An electron in a spherical cavity with a metal wall: local-energy bounds

In effective atomic units, H = −½∇² − 5/(100 − r²) acts in the 3D continuum region r < 10, with ψ = 0 at r = 10. The potential is the attraction to the electron's image in the grounded wall. Bound E, the lowest level with ℓ = 3, from both sides. Levels are counted within that sector.

Bounds are rounded outwards (lower ones down, upper ones up). Gaps come from the printed numbers.

Put r = 10x and write the radial function as r³ f(x). On 0 < x < 1,
  Hf = [−(x − x³)f″ − (8 − 8x²)f′ − 10x f]/(200x − 200x³).
The boundary condition is f(1) = 0. If f > 0 inside, E lies between the extremes of the local energy e = Hf/f (Barta). For e to stay finite, f needs f′(0) = 0 and f″(1) = −3f′(1).

Degree 3 allows:
  f = (1 − x)(7 + 7x − 8x²) = 7 − 15x² + 8x³,
  f′ = −30x + 24x²,
  f″ = −30 + 48x,
  (200x − 200x³)·Hf = 200x − 240x² − 120x³ + 160x⁴,
  e = (5 + 4x)/(35 + 70x − 5x² − 40x³).
Expand both polynomials in x^j(1 − x)^(3 − j):
j | numerator | denominator | ratio
0 | 5 | 35 | 0.1429
1 | 19 | 175 | 0.1086
2 | 23 | 240 | 0.0958
3 | 9 | 60 | 0.1500
The denominators are positive, so f has no other zero and e is a weighted mean of the ratios. Rows 2 and 3 prove 0.0958 ≤ E ≤ 0.1500. Subdivision sharpens that to 0.1097 ≤ E ≤ 0.1500, with e least near x = 0.49.

Degree 5 does better:
  f = (1 − x)(13 + 13x − 12x² − 12x³ + 8x⁴) = 13 − 25x² + 20x⁴ − 8x⁵,
  f′ = −50x + 80x³ − 40x⁴,
  f″ = −50 + 240x² − 160x³,
  (200x − 200x³)·Hf = 320x − 1080x³ + 480x⁴ + 680x⁵ − 400x⁶,
  e = (8 + 16x − 3x² − 10x³)/(65 + 130x + 5x² − 120x³ − 20x⁴ + 40x⁵).
Expand both polynomials in x^j(1 − x)^(5 − j):
j | numerator | denominator | ratio
0 | 8 | 65 | 0.1231
1 | 56 | 455 | 0.1231
2 | 141 | 1175 | 0.1200
3 | 157 | 1325 | 0.1185
4 | 75 | 600 | 0.1250
5 | 11 | 100 | 0.1100
Rows 5 and 4 prove 0.1100 ≤ E ≤ 0.1250.

The next level in the sector is Δ ≈ 0.304 higher. Polynomials fitted to flatten e about a numerical solution's energy, checked exactly, give:
degree | lower | upper | gap/Δ | seconds
5 | 0.1177 | 0.1198 | 0.0069 | 0.008
7 | 0.119087 | 0.119167 | 2.6e-4 | 0.009
9 | 0.1191281 | 0.1191293 | 3.9e-6 | 0.01
11 | 0.119128685 | 0.119128697 | 3.9e-8 | 0.02

At E ≈ 0.1191 the eigenfunction's series begins 1 − 1.88x² + 1.22x⁴, and f/13 begins 1 − 1.92x² + 1.54x⁴ − 0.615x⁵. The printed f of degree 5 has ⟨r⟩ ≈ 7.274, against 7.283 for the eigenfunction (both uncertified). Its bounds are 0.049 Δ apart, while its mean energy is only 1.6e-5 Δ above E (from unrounded values).

The sector's lowest level of H + gr² is concave in g, with slope ⟨r²⟩. Local-energy bounds put it above 0.124573 at g = 0.0001, above 0.113665 at g = −0.0001 and below 0.119129 at g = 0. The two chords give 54.44 ≤ ⟨r²⟩ ≤ 54.64.